Bosons at fillings 1/2, 3/2 and 6 of the lowest Landau level, with V₀ = 1, V₄ = 0.5 and V₆ = 0.3

Spinless bosons on the infinite plane are confined to the lowest Landau level, with ν particles per flux quantum. A pair with relative angular momentum m costs Vₘ, with V₀ = 1, V₄ = 0.5 and V₆ = 0.3, and all others zero. We bound e, the least energy per particle, in this projected model.

Bounds are rounded outwards: lower ones down, and upper ones (the trial states' energies) up. Gaps and percentages come from the printed numbers.

The guiding centres Rⱼ have a structure factor s = ⟨|Σⱼ exp(ik·Rⱼ)|²⟩/N ≥ 0, averaged over angles and without the mean density's peak. Write x = k² and [f] = ∫s f exp(−x/2) dx. A particle has on average aₘ = 2ν − 2(−1)ᵐ + [Lₘ] ≥ 0 partners of relative angular momentum m, with Laguerre's Lₘ(x). The statistics make aₘ = 0 for odd m. With U = L₀ + 0.5L₄ + 0.3L₆ = 9/5 − (19/5)x + (15/4)x² − (4/3)x³ + (5/24)x⁴ − (3/200)x⁵ + (1/2400)x⁶, e = ½ΣVₘaₘ = 1.8ν − 1.8 + [U]/2. Since s ≥ 0, any W ≤ U has [W] ≤ [U]. A certificate is a W whose moment the constraints bound from below. Interval arithmetic proves each inequality for all x > 0.

ν = 1/2. No short certificate was found that gains much.

ν = 3/2.
W = 0.46L₁ − 0.29L₃ − 0.3L₅ = −0.13 + 1.91x − 3.87x²/2 + 3.29x³/6 − 1.5x⁴/24 + 0.3x⁵/120 ≤ U

x | 0.5 | 1 | 2 | 4 | 6.5 | 10 | 13.9
U | 0.683 | 0.610 | 1.413 | 0.947 | −1.360 | 5.467 | 91.70
W | 0.406 | 0.333 | −0.583 | −1.797 | −1.442 | −1.197 | 89.26

So [W] = 0.26 + 0.26ν, and e ≥ 0.9 + 0.325 = 1.225.

ν = 6.
W = 0.5L₁ − 0.3L₃ − 0.3L₅ = −0.1 + 1.9x − 3.9x²/2 + 3.3x³/6 − 1.5x⁴/24 + 0.3x⁵/120 ≤ U

x | 0.5 | 1 | 2 | 4 | 6.5 | 10 | 13.9
U | 0.683 | 0.610 | 1.413 | 0.947 | −1.360 | 5.467 | 91.70
W | 0.427 | 0.340 | −0.620 | −1.940 | −1.653 | −1.100 | 90.73

So [W] = 0.2 + 0.2ν, and e ≥ 9 + 0.7 = 9.7.

From above, a condensate with one vortex in each cell of area 2π has e = νΣU(G²) exp(−G²/2), over all reciprocal vectors. The triangular lattice's first shells, of six each, have G² = 4π/√3 times 1, 3 and 4, where U = −1.102, 5732 and 58370. The table sums all shells, unrounded. Laughlin's 1/p state has aₘ = 0 for m < p, so its energy is at most the largest that the constraints then allow.

State | ν = 1/2 | ν = 3/2 | ν = 6
triangular vortex lattice | 1.23 | 3.67 | 14.68
square vortex lattice | 1.12 | 3.35 | 13.39
Laughlin fluid | 1.30 (1/2) | – | –
domains of Laughlin's 1/2 and a vortex lattice | – | 3.73 (lattice at ν = 7/4) | –

Optimized lower bounds follow, first from the pair constraints up to a given m, and last with one group of them left out.

Constraints | ν = 1/2 | ν = 3/2 | ν = 6 | Time
m ≤ 6 | 0 | 1.28 | 10.08 | 0.02 s
m ≤ 7 | 0 | 1.28 | 10.08 | 0.03 s
m ≤ 11 | 0 | 1.97 | 11.91 | 0.04 s
m ≤ 15 | 0 | 2.02 | 11.91 | 0.08 s
m ≤ 19 | 0 | 2.04 | 11.92 | 0.07 s
m ≤ 19 without the statistics' zeros | 0 | 0.75 | 7.66 | –
m ≤ 19 without aₘ ≥ 0 | −0.28 | 1.94 | 11.92 | –

With gaps relative to the best trial energy:
At ν = 1/2, 0 ≤ e ≤ 1.12 (100%); these constraints give only the trivial lower bound.
At ν = 3/2, 2.04 ≤ e ≤ 3.35 (39%).
At ν = 6, 11.92 ≤ e ≤ 13.39 (11%).

The first amplitudes at the relaxations' optima are uncertified. They're left out for ν = 1/2.

m | 0 | 2 | 4 | 6
ν = 3/2: aₘ with pair constraints | 1.96 | 9.60 | 3.60 | 1.12
in the best trial state | 3.54 | 8.48 | 3.38 | 4.86
ν = 6: aₘ with pair constraints | 12.62 | 34.62 | 15.65 | 11.39
in the best trial state | 14.16 | 33.92 | 13.54 | 19.45